Testing a 2-RDM bound against second-order perturbation theory: 8 electrons in 6 orbitals of the molecule OC=NCl

The molecule CH₂ClNO (SMILES OC=NCl). It lies in the xy plane. Bond lengths in Å: C–N 1.26; N–Cl 1.73. We keep 8 electrons in 6 localized RHF/6-31G orbitals, and freeze the other 32. Filled in the mean field: 1 = σ(N–Cl), 2 = sp(N), 3 = πz(C–N), 4 = p(Cl). Empty: 5 = πz*(C–N), 6 = σ*(N–Cl).

H = Σ h_pq E_pq + ½ Σ (pq|rs)(E_pq E_rs − δ_qr E_ps), where E_pq = a_p†a_q + b_p†b_q, and a and b annihilate up and down electrons. Our bounds are for this finite model, defined by these rounded integrals, with h_pq = h_qp, (pq|rs) = (qp|rs) = (rs|pq) and all others zero. Repulsion integrals under 3 were replaced by their mean field. All energies are in millihartree.
h11 = −3894, h22 = −3790, h33 = −3317, h44 = −2845, h55 = −2637, h66 = −3285, h12 = −244, h14 = −11, h16 = −417, h24 = −60, h26 = −102, h35 = 610, h46 = 7
(11|11) = 596, (11|22) = 460, (11|33) = 409, (11|44) = 416, (11|55) = 358, (11|66) = 552, (22|22) = 776, (22|33) = 515, (22|44) = 260, (22|55) = 442, (22|66) = 510, (33|33) = 528, (33|44) = 243, (33|55) = 490, (33|66) = 433, (44|44) = 530, (44|55) = 225, (44|66) = 391, (55|55) = 519, (55|66) = 380, (66|66) = 567
(12|12) = 30, (13|13) = 17, (14|14) = 23, (15|15) = 10, (16|16) = 158, (23|23) = 51, (25|25) = 39, (26|26) = 47, (35|35) = 146, (36|36) = 16, (46|46) = 18, (56|56) = 13
(11|12) = 39, (11|16) = 40, (11|24) = 6, (11|26) = 43, (11|35) = −102, (22|12) = 18, (22|14) = 12, (22|16) = 169, (22|26) = −9, (22|35) = −163, (33|12) = 10, (33|14) = −3, (33|16) = 128, (33|26) = −5, (33|35) = −66, (44|12) = 11, (44|14) = 4, (44|16) = −93, (44|26) = 28, (44|35) = −35, (44|46) = −4, (55|12) = 6, (55|14) = −5, (55|16) = 104, (55|26) = −5, (55|35) = 13, (66|12) = 29, (66|14) = 3, (66|16) = 80, (66|26) = 30, (66|35) = −119
(12|14) = 6, (12|16) = 14, (12|24) = 3, (12|26) = 34, (12|35) = −16, (12|46) = −3, (13|15) = −12, (13|23) = 12, (13|25) = −12, (13|36) = 15, (13|56) = −13, (14|35) = −6, (14|46) = −19, (15|23) = −11, (15|25) = 10, (15|36) = −11, (15|56) = 10, (16|35) = −56, (23|25) = −42, (23|36) = 8, (23|56) = −9, (24|26) = 3, (25|36) = −8, (25|56) = 9, (26|35) = −11, (36|56) = −13

To see why a bound on the energy E of the lowest singlet is loose, we weaken the correlation. Let F = Σ ε_p n_p, where ε is the diagonal of the Fock matrix, and replace H by F + λ(H − F). Does the bound get the energy right to second order in λ, and which conditions make it do so? The variational 2-RDM (two-electron reduced density matrix) lower bound, or bootstrap, is a semidefinite program. Its unknowns are the one- and two-body moments (expectation values), and it minimizes ⟨H⟩ under conditions that the true state meets. The moments that it finds, the minimizer, need not be those of any state. They can be taken real, and averaged over spin rotations and the changes of orbitals' signs that leave H unchanged. We start with the sum rules ⟨N⟩ = 8, ⟨E_pq N⟩ = 8⟨E_pq⟩ and ⟨S²⟩ = 0, and with ⟨O†O⟩ ≥ 0 for every O that removes two electrons (the P condition), adds two (Q) or moves one (G). At each step we try further conditions, shortlist them by their results, and from that list keep the cheapest that gains at least two thirds as much as the best, as λ → 0 when we aim at weak coupling and otherwise at λ = 1.

For orbital 1, say, α1 = a1†a1, β1 = b1†b1, α1′ = 1 − α1, n1 = E11, m1 = 2 − n1, S1 is its spin, and z1, s1 and d1 project on zero, single and double occupation. A configuration lists the number of electrons in each orbital. The upper bound comes from a trial state, here the lowest singlet eigenvector, at −16345.043. Its main configurations, with their weights rounded down, are 222200 94.9%, 220220 2.7%, 022202 1.2%, 121211 0.37%, 221210 0.20%, 202202 0.15%. Numbers are computed in floating point unless they are called proved. Proved bounds are rounded outwards. Unproved energies and gains can be off by 1 in their last digit, as we round them so that they add up. Working uses the printed numbers, an expectation value given without working uses the unrounded moments, and a 0 may be a small number rounded.

The ε_p = h_pp + Σ_i [2(pp|ii) − (pi|pi)], summed over filled i, are −798, −625, −523, −500, 198 and 248. The mean-field determinant has ⟨H⟩ = −16292.
Second-order perturbation theory lowers the energy by λ² times the sum over excitations of a squared matrix element divided by the rise in F. That is 146²/1442 ≈ 14.78 for 33→55, 158²/2092 ≈ 11.93 for 11→66, 4(11² − (−11)·(−56) + 56²)/1767 ≈ 5.98 for 13→56, 47²/1746 ≈ 1.27 for 22→66, 39²/1646 ≈ 0.92 for 22→55, 4(8² − (−8)·(−11) + 11²)/1594 ≈ 0.24 for 23→56, 18²/1496 ≈ 0.22 for 44→66, 16²/1542 ≈ 0.17 for 33→66 and 0.18 for the rest, which add up to 35.69.

At λ = 1, ½ and ¼, the lowest singlet's energy less the determinant's, divided by λ², is −53.043, −42.136 and −38.561. The gaps that P, Q and G leave, divided by λ², are 2.347, 1.124 and 0.861. Their limit as λ → 0 comes from another semidefinite program, for the first- and second-order changes in the moments, and is 0.716. It isn't zero, so P, Q and G get even the second-order energy wrong.

Step 1. We aim at weak coupling, and look at λ = ¼, with the lowest eigenvector there as the trial state. We show a few of the moments, rounded, in units of 10⁻⁶. We mostly pick ones that differ a lot from the trial state's, or that a test below depends on.
moment | meaning | trial state | minimizer
d6 | σ*(N–Cl) doubly occupied | 490 | 527
z3 | πz(C–N) empty | 794 | 836
m1n5 | holes in σ(N–Cl) times electrons in πz*(C–N) | 235 | 648
n5n6 | electrons in πz*(C–N) times electrons in σ*(N–Cl) | 233 | 769
S1·S6 | spin correlation of σ(N–Cl) and σ*(N–Cl) | −155 | −143
S3·S6 | spin correlation of πz(C–N) and σ*(N–Cl) | 37 | 66
E61² | a pair from σ(N–Cl) to σ*(N–Cl) | −40917 | −41840
Against the trial state, the minimizer changes the terms of H that move no electrons by +0.058. Among the others, it saves most on moving a pair from σ(N–Cl) to σ*(N–Cl) (−0.036), then a pair from πz(C–N) to πz*(C–N) (−0.028), then two electrons from σ(N–Cl) and πz(C–N) to πz*(C–N) and σ*(N–Cl) (−0.012).
With K = n5 + n6 electrons excited, ⟨K(K − 1)⟩/⟨K⟩ would be 1 for double excitations alone. It is 1.00 in the trial state and 1.36 in the minimizer, whose excitations come in larger bunches.

To leading order, a double excitation's probability is the square of its amplitude, the moment that moves two electrons from given filled to given empty spin orbitals. So the sum of those squares, divided by half the number of excited electrons, should be at most 1 to that order. It is 0.997 in the trial state and 1.026 in the minimizer, which gets more amplitude than it pays for in excited electrons.

To find the numbered tests, we scan thousands of simple inequalities at the minimizer, and pick a few that it breaks, favouring short ones with a large estimated gain.

(1) W = 3 S3·S5 − S3·S6 vanishes unless πz(C–N) has an unpaired electron. If only orbital 5 has one too, W ≥ −9/4, and if only 6 has, W ≥ −¼. If both have, W is ½ in the quartet and −½ ± ½√13 in the doublets. So, rounding down, W ≥ −(19/8) s3.
⟨(19/8) s3 + 3 S3·S5 − S3·S6⟩ = (19/8)(188) + 3(−157) − 66 = −90.5, which is impossible. The trial state gives 43. Mixing in 90.5/133.5 ≈ 68% of the trial state would repair it, so alone it can close at most that much of the gap.

(2) X = α1′ + β6 − α6 takes integer values, so X(X − 1) ≥ 0.
⟨½X(X − 1)⟩ = ⟨α6 − α1′α6 + α1′β6 − α6β6⟩ = 613 − 547 + 452 − 527 = −9, which is impossible. The trial state gives 12.3.

Erdahl's T1 condition is ⟨O†O + OO†⟩ ≥ 0 for any sum O of products of three annihilators. The three-body terms cancel. T2 is like T1, but for products of a creator followed by two annihilators. T2′ extends T2 by letting each of its two squares add its own single annihilators, on any of the same orbitals, to O. Braces limit O to some orbitals. Three sets in braces give the orbitals for each of O's three factors. Doublet or quartet limits O to that spin. We can ask that a few orbitals have a positive reduced density matrix, with only the electron numbers and spins that the other orbitals can complete. Its higher moments are new unknowns, shared with any other condition on those orbitals.
A condition's cost is its number of Lagrange multipliers: one for an equation or inequality, and r(r + 1)/2 for each spin block with r rows, which makes 2034 for P, Q and G.
Several candidates are chosen in advance, with each factor on all the filled or all the empty orbitals. They include two blocks of T2′ that we already expect, together, to get the second order right. To search for good orbitals for another condition, we estimate the gains of many choices at the λ that we look at, solve with up to three of the most promising, and list the best at that λ. Other candidates may just take the orbitals of a numbered test. In all we solve with 18 conditions, and list 12.
condition | cost | gap/λ² at 1 | at ½ | at ¼ | as λ → 0
(1) alone | 1 | 2.347 | 1.106 | 0.838 | 0.702
density matrix of {1,6} | 15 | 2.347 | 1.113 | 0.830 | 0.690
T1 on {1,2,3,4}{5,6}{5,6} | 146 | 2.250 | 1.045 | 0.809 | 0.699
T2 on {1,2,3,4}†{5,6}{5,6} | 146 | 2.347 | 1.124 | 0.861 | 0.716
quartet T1 | 210 | 2.347 | 1.124 | 0.861 | 0.716
T2′ on {1,2,3}†{5,6}{5,6} | 259 | 1.715 | 0.565 | 0.245 | 0.035
quartet T2 on {1,3,5,6} | 300 | 1.547 | 0.613 | 0.475 | 0.421
T2′ on {1,2,3,4}†{5,6}{5,6} | 416 | 1.700 | 0.562 | 0.245 | 0.035
T1 on {1,2,3,4}{1,2,3,4}{5,6} | 606 | 2.014 | 0.956 | 0.721 | 0.618
T2′ on {1,2,6} | 606 | 2.119 | 0.980 | 0.720 | 0.590
T2′ on {5,6}†{1,2,3,4}{1,2,3,4} | 1068 | 1.847 | 0.629 | 0.312 | 0.100
T2′ on {1,2,3,4}†{5,6}{5,6} plus T2′ on {5,6}†{1,2,3,4}{1,2,3,4} | 1484 | 1.605 | 0.513 | 0.215 | 0.000
The cheapest that gets the second order right, to these digits, is T2′ on {1,2,3,4}†{5,6}{5,6} plus T2′ on {5,6}†{1,2,3,4}{1,2,3,4}. We keep T2′ on {1,2,3}†{5,6}{5,6}.

Step 2. We aim at weak coupling, and look at λ = ¼, with the lowest eigenvector there as the trial state.
moment | meaning | trial state | minimizer
n6 | electrons in σ*(N–Cl) | 1211 | 1188
m1n5 | holes in σ(N–Cl) times electrons in πz*(C–N) | 235 | 946
n5n6 | electrons in πz*(C–N) times electrons in σ*(N–Cl) | 233 | 1079
S3·S6 | spin correlation of πz(C–N) and σ*(N–Cl) | 37 | 124
E51E63 | electrons from σ(N–Cl) to πz*(C–N) and from πz(C–N) to σ*(N–Cl) | −8869 | −8006
⟨K(K − 1)⟩/⟨K⟩ is 1.54, against 1.00 in the trial state.

The ratio of squared amplitudes to excited pairs is now 0.997.

(3) The spin of πz(C–N) can couple to σ*(N–Cl) only while that holds one electron, and S3·S6 is −¾ in a singlet and ¼ in a triplet. So S3·S6 ≤ ¼ s6.
⟨¼ s6 − S3·S6⟩ = ¼(195) − 124 ≈ −75, which is impossible. The trial state gives 21.1.

(4) This tests the amplitude for moving two electrons from πz(C–N) and πz*(C–N) to σ(N–Cl) and σ*(N–Cl) with the T1 operators u = a1b1a6, v = a1a3b5 and w = a2b2a6, writing (u,v) for ⟨u†v + vu†⟩.
(u,u) = ⟨α1β1α6 + α1′β1′α6′⟩ = ⟨α6 + α1′β1′ − α1′α6 − β1′α6⟩ = 594 + 424 − 538 − 439 = 41
(v,v) = ⟨α1α3β5 + α1′α3′β5′⟩ = ⟨β5 + α1′α3′ − α1′β5 − α3′β5⟩ = 977 + 171 − 266 − 817 = 65
(w,w) = ⟨α2β2α6 + α2′β2′α6′⟩ = ⟨α6 + α2′β2′ − α2′α6 − β2′α6⟩ = 594 + 93 − 82 − 82 = 523
(u,v) = ⟨−a6†b1†b5a3⟩ = −97
(u,w) = ⟨a2†b2†b1a1⟩ = 159
(v,w) = 0
For O = 3u + 2v − w, (O,O) = 9(41) + 4(65) + 523 + 12(−97) − 6(159) − 4(0) = −966, which is impossible. The trial state gives 535.

We solve with 14 conditions, and list 10.
condition | cost | gap/λ² at 1 | at ½ | at ¼ | as λ → 0
(4) with any coefficients | 6 | 1.681 | 0.528 | 0.225 | 0.034
(3) for every choice of orbitals | 30 | 1.708 | 0.560 | 0.244 | 0.035
density matrix of {1,3,5,6} | 507 | 0.559 | 0.169 | 0.062 | 0.002
T1 on {1,2,3,4}{1,2,3,4}{5,6} | 606 | 1.556 | 0.485 | 0.201 | 0.029
T2 on {5,6}†{1,2,3,4}{5,6} | 664 | 1.457 | 0.402 | 0.162 | 0.011
T1 on {1,2,3,5,6} | 875 | 1.027 | 0.287 | 0.118 | 0.025
T2′ on {5,6}†{1,2,3,4}{1,2,3,4} | 1068 | 1.612 | 0.515 | 0.215 | 0.000
T2′ on {1,2,3,4}†{5,6}{5,6} plus T2′ on {5,6}†{1,2,3,4}{1,2,3,4} | 1484 | 1.605 | 0.513 | 0.215 | 0.000
T2′ on {1,3,5,6}†{5,6}{1,3,5} | 1588 | 1.083 | 0.296 | 0.118 | 0.011
doublet T2 on {1,3,5,6}†{5,6}{1,2,3,5} | 1830 | 1.160 | 0.305 | 0.124 | 0.014
The cheapest that gets the second order right, to these digits, is T2′ on {5,6}†{1,2,3,4}{1,2,3,4}. We keep the density matrix of {1,3,5,6}.

Step 3. We aim at full strength, and look at λ = 1. The unit is now 10⁻⁴.
moment | meaning | trial state | minimizer
z2 | sp(N) empty | 23 | 27
m2n6 | holes in sp(N) times electrons in σ*(N–Cl) | 87 | 110
n5n6 | electrons in πz*(C–N) times electrons in σ*(N–Cl) | 67 | 104
E21m3 | an electron from σ(N–Cl) to sp(N), times holes in πz(C–N) | −3 | −16
E61E53 | electrons from σ(N–Cl) to σ*(N–Cl) and from πz(C–N) to πz*(C–N) | 1084 | 1113
Against the trial state, the minimizer changes the terms of H that move no electrons by +1.23. Among the others, it saves most on moving two electrons from σ(N–Cl) and πz(C–N) to πz*(C–N) and σ*(N–Cl) (−0.35), then an electron from πz(C–N) to πz*(C–N) (−0.28), then a pair from sp(N) to πz*(C–N) (−0.26).

(5) This tests the amplitude for moving an electron from σ(N–Cl) to sp(N) with the T2 operators u = b2†a2a3, v = b1†a2a3 and w = b3†a1a2.
(u,u) = ⟨α2β2′α3 + α2′β2α3′⟩ = ⟨β2′ − α2′β2′ + α2′α3′ − β2′α3′⟩ = 33 − 27 + 1 − 3 = 4
(v,v) = ⟨β1′α2α3 + β1α2′α3′⟩ = ⟨β1′ − β1′α2′ − β1′α3′ + α2′α3′⟩ = 156 − 7 − 23 + 1 = 127
(w,w) = ⟨α1α2β3′ + α1′α2′β3⟩ = ⟨β3′ + α1′α2′ − α1′β3′ − α2′β3′⟩ = 317 + 3 − 23 − 3 = 294
(u,v) = ⟨−b2†b1 + b2†b1α2′ + b2†b1α3′⟩ = −27 + 7 + (−6) = −26
(u,w) = ⟨a3†b3†b2a1⟩ = 8
(v,w) = ⟨a3†b3†b1a1⟩ = 17
For O = 20u + 4v − w, (O,O) = 400(4) + 16(127) + 294 + 160(−26) − 40(8) − 8(17) = −690, which is impossible. The trial state gives 431.

We solve with 10 conditions, and list 7.
condition | cost | gap/λ² at 1 | at ½ | at ¼ | as λ → 0
(5) for every choice of orbitals | 120 | 0.544 | 0.169 | 0.062 | 0.002
T2′ on {1,2,3,4}†{5,6}{5,6} | 416 | 0.546 | 0.166 | 0.061 | 0.002
density matrix of {2,3,5,6} | 507 | 0.285 | 0.055 | 0.012 | 0.000
T1 on {1,2,3,4}{1,2,3,4}{5,6} | 606 | 0.559 | 0.168 | 0.062 | 0.002
T2′ on {5,6}†{1,2,3,4}{1,2,3,4} | 1068 | 0.557 | 0.168 | 0.059 | 0.000
quartet T2 on {1,2,3,5,6} | 1275 | 0.313 | 0.038 | 0.007 | 0.000
all of T1 | 2695 | 0.352 | 0.066 | 0.015 | 0.000
The cheapest that gets the second order right, to these digits, is the density matrix of {2,3,5,6}. We keep the density matrix of {2,3,5,6}.

Step 4. We aim at full strength, and look at λ = 1. The unit is now 10⁻⁵.
moment | meaning | trial state | minimizer
z4 | p(Cl) empty | 25 | 34
m4n5 | holes in p(Cl) times electrons in πz*(C–N) | 6 | 87
S4·S5 | spin correlation of p(Cl) and πz*(C–N) | 0 | −22
E53 | an electron from πz(C–N) to πz*(C–N) | 5289 | 5293
E61E53 | electrons from σ(N–Cl) to σ*(N–Cl) and from πz(C–N) to πz*(C–N) | 10839 | 10934
Against the trial state, the minimizer changes the terms of H that move no electrons by +0.756. Among the others, it saves most on moving an electron from πz(C–N) to πz*(C–N) (−0.136), then two electrons from σ(N–Cl) and πz(C–N) to πz*(C–N) and σ*(N–Cl) (−0.126), then a pair from sp(N) to σ*(N–Cl) (−0.125).

(6) This tests the amplitude for moving an electron from sp(N) to p(Cl) with the T2 operators u = b4†a4a5, v = b4†a2a5 and w = b2†a4a5.
(u,u) = ⟨α4β4′α5 + α4′β4α5′⟩ = ⟨α4′ − α4′β4′ − α4′α5 + β4′α5⟩ = 49 − 34 − 29 + 14 = 0
(v,v) = ⟨α2β4′α5 + α2′β4α5′⟩ = ⟨α2′ − α2′β4′ − α2′α5 + β4′α5⟩ = 311 − 11 − 97 + 14 = 217
(w,w) = ⟨β2′α4α5 + β2α4′α5′⟩ = ⟨α4′ − β2′α4′ + β2′α5 − α4′α5⟩ = 49 − 11 + 94 − 29 = 103
(u,v) = ⟨−a4†a2 + a4†a2β4′ + a4†a2α5⟩ = −65 + 12 + 15 = −38
(u,w) = ⟨b4†b2α4′ − b4†b2α5⟩ = 12 − 5 = 7
(v,w) = ⟨−a4†b4†b2a2⟩ = −72
For O = 11u + 2v + w, (O,O) = 121(0) + 4(217) + 103 + 44(−38) + 22(7) + 4(−72) = −835, which is impossible. The trial state gives 74.

condition | cost | gap/λ² at 1 | at ½ | at ¼ | as λ → 0
density matrix of {2,4,5} | 91 | 0.253 | 0.037 | 0.008 | 0.000
T1 on {1,2,3,4}{5,6}{5,6} | 146 | 0.285 | 0.055 | 0.012 | 0.000
density matrices of {1,2,4}, {2,3,4}, {2,4,5} and {2,4,6} | 364 | 0.237 | 0.033 | 0.006 | 0.000
T1 on {1,2,3,4}{1,2,3,4}{5,6} | 606 | 0.285 | 0.055 | 0.012 | 0.000
T2 on {5,6}†{1,2,3,4}{5,6} | 664 | 0.285 | 0.055 | 0.012 | 0.000
all of T1 | 2695 | 0.219 | 0.028 | 0.005 | 0.000
quartet T2 | 4095 | 0.096 | 0.007 | 0.001 | 0.000
We keep quartet T2.

At λ = 1 the gap is now 0.096, and the error in the second-order energy has gone from 0.716 to 0.000. Leaving out each addition in turn would lose 0.001, 0.127, 0.078 and 0.189 at λ = 1. For comparison, P, Q and G would leave 1.125 with all of T1 at a cost of 2695, or 0.049 with all of T2′ at a cost of 30201.

For the conditions that we kept, the Lagrange multipliers write H as a constant plus terms with nonnegative expectation values (a sum-of-squares certificate, too long to print). Rounding them and the trial state, checking in exact arithmetic and rounding the result outwards proves −16345.139 ≤ E ≤ −16345.043.
Evaluating the certificate in the trial state shows where the remaining gap is, rounded so as to add up: 0.008 in P, 0.018 in Q, 0.009 in G, 0.005 in T2′ on {1,2,3}†{5,6}{5,6}, 0.006 in the density matrix of {1,3,5,6}, 0.008 in the density matrix of {2,3,5,6} and 0.042 in quartet T2.